Zero-point energy of ³⁵Cl¹⁶O⁺ from local energies

The ³Σ⁻ state of ³⁵Cl¹⁶O⁺, not rotating and with electron spin ignored, is modelled in cm⁻¹ on the whole line by

H = −6.144 d²/dx² + V, V = 48280y² − 1200y³ + 4200y⁴, y = 1 − e⁻ˣ < 1.

Here x = 2(r − 1.481) for a bond length r in Å, and the reduced mass 10.975 u gives the kinetic coefficient K = 6.144. V was fitted to B3LYP/def2-TZVPP energies from 1.30 to 1.79 Å (rms error 3 cm⁻¹ about its unrounded minimum) and made to keep a single well outside that range; the rounded numbers define H.

Enclose the lowest eigenvalue E₀, and test the spectroscopic formulas for ³⁵Cl¹⁶O⁺ against it. All claims are about this model, not about experiment.

Bounds, including any figure marked "at least", are rounded outwards (lower ones down, upper ones up). Slacks and percentages come from the printed numbers.

Expanding, V = 48280(x² − 1.025x³ + 0.7076x⁴ + …). Perturbation theory then gives levels Y₀₀ + ωₑ(v + ½) − ωₑxₑ(v + ½)², with ωₑ = 2√(6.144·48280) = 1089.27925, ωₑxₑ = 5.57846 and Dunham's constant Y₀₀ = 0.21869.

A Morse curve D(y − η)² has levels (2v + 1)√(KD)(1 − η) − K(v + ½)². With D = 48235 and η = 6×10⁻⁵, V minus that curve is about −0.0001736 + 5.788y + 45y² − 1200y³ + 4200y⁴, which is at least −0.11 (lowest at y = 0.171). So

E₀ ≥ √(6.144·48235)·0.99994 − 6.144/4 − 0.11 ≥ 542.70.

For A = d/dx + W(y), H = K A†A + U with U = V − KW² + K(1 − y)dW/dy, so E₀ ≥ min U. A linear W repeats the Morse comparison. A term wy² in W would cancel the −1200y³ at w ≈ −1.10, and keeps U bounded below for |w| < √(4200/6.144) = 26.1. Take

W = −0.5124 + 88.7y − 1.1y²,
U ≈ 543.36 − 0.001475y − 52.5y² − 1.06y³ + 4193y⁴.

U has minima 543.196 at y = −0.079 and 543.195 at y = 0.079, so E₀ ≥ 543.19. That removes 64% of the Morse bound's slack. It is still 0.27 under the best upper bound below, 543.461330. In an uncertified grid solution the discarded K⟨A†A⟩ accounts for 0.00033 cm⁻¹, and the rest is the mean of U above the bound.

From above, take φ = exp(−88.28x − 88.8e⁻ˣ). Integrating by parts, 177.6⟨yⁿ⁺¹⟩ = (1.04 − n)⟨yⁿ⟩ + n⟨yⁿ⁻¹⟩, so ⟨y⟩ = 0.005856, ⟨y²⟩ = 0.00563194952, ⟨y³⟩ = 3.5501×10⁻⁵ and ⟨y⁴⟩ = 9.47425×10⁻⁵. The kinetic energy is 6.144·88.28/2, and

E₀ ≤ ⟨H⟩ ≈ 271.196160 + 271.910523 − 0.042602 + 0.397918, at most 543.46200.

The local energy Hφ/φ ≈ 543.93 + 21.82y − 168.1y² − 1200y³ + 4200y⁴ has variance σ² = 2.4873. Also V ≥ 48300(y − 0.0002)² − 1, which puts E₁ above 1619. Temple's inequality, E₀ ≥ ⟨H⟩ − σ²/(E₁ − ⟨H⟩), then lowers ⟨H⟩ by 2.4873/(1619 − 543.46200) ≈ 0.002313, to E₀ ≥ 543.45968.

Now multiply φ by a polynomial F(y). Any positive ψ gives Barta's bound E₀ ≥ min Hψ/ψ, which is the factorization with W = −ψ′/ψ; a linear program chooses F for it. Temple's bound uses the F of lowest energy (Ritz's). Each slack is the distance below 543.461330, relative to the anharmonic shift |E₀ − ωₑ/2| = 1.18.

degree ≤ | Barta | slack | Temple | slack | Ritz (upper) | time
0 | 536.2 | 615% | 543.45968 | 0.14% | 543.46200 | 200 ms
2 | 542.50 | 81% | 543.4596 | 0.15% | 543.46200 | 400 ms
4 | 543.24 | 19% | 543.461325 | 0.00042% | 543.461332 | 900 ms
6 | 543.4586 | 0.23% | 543.461329 | 8.5×10⁻⁵% | 543.461330 | 800 ms
8 | 543.46111 | 0.019% | 543.461329 | 8.5×10⁻⁵% | 543.461330 | 1.3 s

Barta's certificate for degree ≤ 4 is F = 1 − 0.00744y + 0.047y² + 0.407y³ + 0.14y⁴. Its local energy dips to 543.241 at y = −0.077 and 543.243 at y = 0.072, while φ has an rms width of 0.075 in y. Sturm's theorem shows that neither F nor (H − 543.24)(Fφ)/φ has a root with y ≤ 1.

Barta's bound passes Temple's for φ alone at degree 8. For ³⁵Cl¹⁶O⁺ the best enclosure is 543.461329 ≤ E₀ ≤ 543.461330 cm⁻¹. Hence ωₑ/2 = 544.64 is too high by at least 1.1, ωₑ/2 − ωₑxₑ/4 = 543.245 is too low by at least 0.21 and ωₑ/2 − ωₑxₑ/4 + Y₀₀ = 543.46370 is too high by at least 0.0023.

Gaps and ratios use the printed bounds unless stated. Intermediate decimals and uncertified values are each rounded from full precision. The final lower bound is the table's at degree 6, and the worked certificates are lower rungs.